Local energies for the spin-1/2 XXZ model on a graph of six sites and eleven bonds

The bonds ⟨ij⟩ are 1–2, 1–3, 1–4, 2–3, 2–4, 2–5, 3–5, 3–6, 4–5, 4–6, 5–6. H = Σ J [Δ SᵢᶻSⱼᶻ − SᵢˣSⱼˣ − SᵢʸSⱼʸ], in the sector whose total Sᶻ is N below its maximum. Enclose the lowest eigenvalue E₀ for
  (a) N = 2; J = 4; Δ = 3
  (b) N = 2; J = 4 on 2–3, 2–4, 2–5, 3–5, 4–5 and 8 elsewhere; Δ = 3

Bounds are rounded outwards (lower ones down, upper ones up). Percentages come from the rounded numbers as printed.

(a) No off-diagonal element is positive, so by Perron–Frobenius some ground state is nonnegative and has every symmetry. Up to the site permutations (3 4) and (1 6)(2 5), the amplitudes (with their weights) are ψ₁ on ↓↓↑↑↑↑ (2), ψ₂ on ↓↑↓↑↑↑ (4), ψ₃ on ↓↑↑↑↓↑ (2), ψ₄ on ↓↑↑↑↑↓ (1), ψ₅ on ↑↓↓↑↑↑ (4), ψ₆ on ↑↓↑↑↓↑ (1), ψ₇ on ↑↑↓↓↑↑ (1). The weight w counts the configurations that share an amplitude. H is symmetric for the squared norm Σ wψ², and ⟨H⟩ = Σ wψ(Hψ)/Σ wψ². On the amplitudes, H acts as
  (Hψ)₁ = 3ψ₁ − 4ψ₂ − 2ψ₃ − 4ψ₅
  (Hψ)₂ = −2ψ₁ + 3ψ₂ − 2ψ₃ − 2ψ₄ − 2ψ₅ − 2ψ₇
  (Hψ)₃ = −2ψ₁ − 4ψ₂ − 9ψ₃ − 2ψ₄ − 4ψ₅ − 2ψ₆
  (Hψ)₄ = −8ψ₂ − 4ψ₃ − 3ψ₄
  (Hψ)₅ = −2ψ₁ − 2ψ₂ − 2ψ₃ − 5ψ₅ − 2ψ₆ − 2ψ₇
  (Hψ)₆ = −4ψ₃ − 8ψ₅ − 3ψ₆
  (Hψ)₇ = −8ψ₂ − 8ψ₅ − 15ψ₇
The row sums are −7, −7, −23, −15, −15, −15, −31, so E₀ ≥ −31 (Gershgorin).

For any positive ψ, the lowest level is a weighted average of the entry-by-entry ratios Hψ/ψ, as the overlap of ψ with that nonnegative ground state shows. So the least ratio is a lower bound (Barta), while ⟨H⟩ is an upper bound. ψ = (1, 1, 2, 1, 2, 2, 5) gives Hψ = (−13, −19, −38, −19, −32, −30, −99), with ratios −13, −19, −19, −19, −16, −15, −19.8. The least gives E₀ ≥ −99/5 = −19.8, and ⟨H⟩ = (−26 − 76 − 152 − 19 − 256 − 60 − 495)/(2 + 4 + 8 + 1 + 16 + 4 + 25) = −271/15 ≤ −18.0666.

ψ = (2, 2, 4, 2, 3, 3, 10) gives Hψ = (−22, −36, −70, −38, −57, −49, −190), with ratios of about −11, −18, −17.5, −19, −19, −16.33, −19. The least gives E₀ ≥ −19, and ⟨H⟩ = (−88 − 288 − 560 − 76 − 684 − 147 − 1900)/(8 + 16 + 32 + 4 + 36 + 9 + 100) = −3743/205 ≤ −18.2585.

ψ = (9, 13, 22, 13, 20, 16, 75) gives Hψ = (−149, −239, −406, −231, −370, −296, −1389), with ratios of about −16.56, −18.38, −18.45, −17.77, −18.5, −18.5, −18.52. The least gives E₀ ≥ −18.52, and ⟨H⟩ = (−2682 − 12428 − 17864 − 3003 − 29600 − 4736 − 104175)/(162 + 676 + 968 + 169 + 1600 + 256 + 5625) ≤ −18.4526.

Hence −18.52 ≤ E₀ ≤ −18.4526, a gap of 2.0% of the trial energy's depth below the best unsymmetrized configuration (at −15). Numerically (uncertified) E₀ ≈ −18.4570, so the lower bound has 93% of the slack.

(b) Now
  (Hψ)₁ = 9ψ₁ − 4ψ₂ − 2ψ₃ − 8ψ₅
  (Hψ)₂ = −2ψ₁ + 3ψ₂ − 2ψ₃ − 4ψ₄ − 4ψ₅ − 4ψ₇
  (Hψ)₃ = −2ψ₁ − 4ψ₂ − 15ψ₃ − 4ψ₄ − 8ψ₅ − 4ψ₆
  (Hψ)₄ = −16ψ₂ − 8ψ₃ − 21ψ₄
  (Hψ)₅ = −4ψ₁ − 4ψ₂ − 4ψ₃ − 5ψ₅ − 2ψ₆ − 2ψ₇
  (Hψ)₆ = −8ψ₃ − 8ψ₅ + 3ψ₆
  (Hψ)₇ = −16ψ₂ − 8ψ₅ − 21ψ₇
The row sums are −5, −13, −37, −45, −21, −13, −45, so E₀ ≥ −45.

ψ = (1, 1, 2, 3, 1, 1, 3) gives Hψ = (−7, −31, −60, −95, −29, −21, −87), with ratios of about −7, −31, −30, −31.67, −29, −21, −29. The least gives E₀ ≥ −95/3 ≥ −31.6667, and ⟨H⟩ = (−14 − 124 − 240 − 285 − 116 − 21 − 261)/(2 + 4 + 8 + 9 + 4 + 1 + 9) = −1061/37 ≤ −28.6756.

ψ = (3, 6, 11, 20, 5, 4, 15) gives Hψ = (−59, −170, −331, −604, −143, −116, −451), with ratios of about −19.67, −28.33, −30.09, −30.2, −28.6, −29, −30.07. The least gives E₀ ≥ −151/5 = −30.2, and ⟨H⟩ = (−354 − 4080 − 7282 − 12080 − 2860 − 464 − 6765)/(18 + 144 + 242 + 400 + 100 + 16 + 225) = −6777/229 ≤ −29.5938.

ψ = (8, 21, 41, 76, 17, 15, 54) gives Hψ = (−230, −623, −1215, −2260, −503, −419, −1606), with ratios of about −28.75, −29.67, −29.63, −29.74, −29.59, −27.93, −29.74. The least gives E₀ ≥ −803/27 ≥ −29.7408, and ⟨H⟩ = (−3680 − 52332 − 99630 − 171760 − 34204 − 6285 − 86724)/(128 + 1764 + 3362 + 5776 + 1156 + 225 + 2916) ≤ −29.6610.

Hence −29.7408 ≤ E₀ ≤ −29.6610, a gap of 0.92% of the trial energy's depth below the best unsymmetrized configuration (at −21). Numerically E₀ ≈ −29.6632, so the lower bound has 97% of the slack.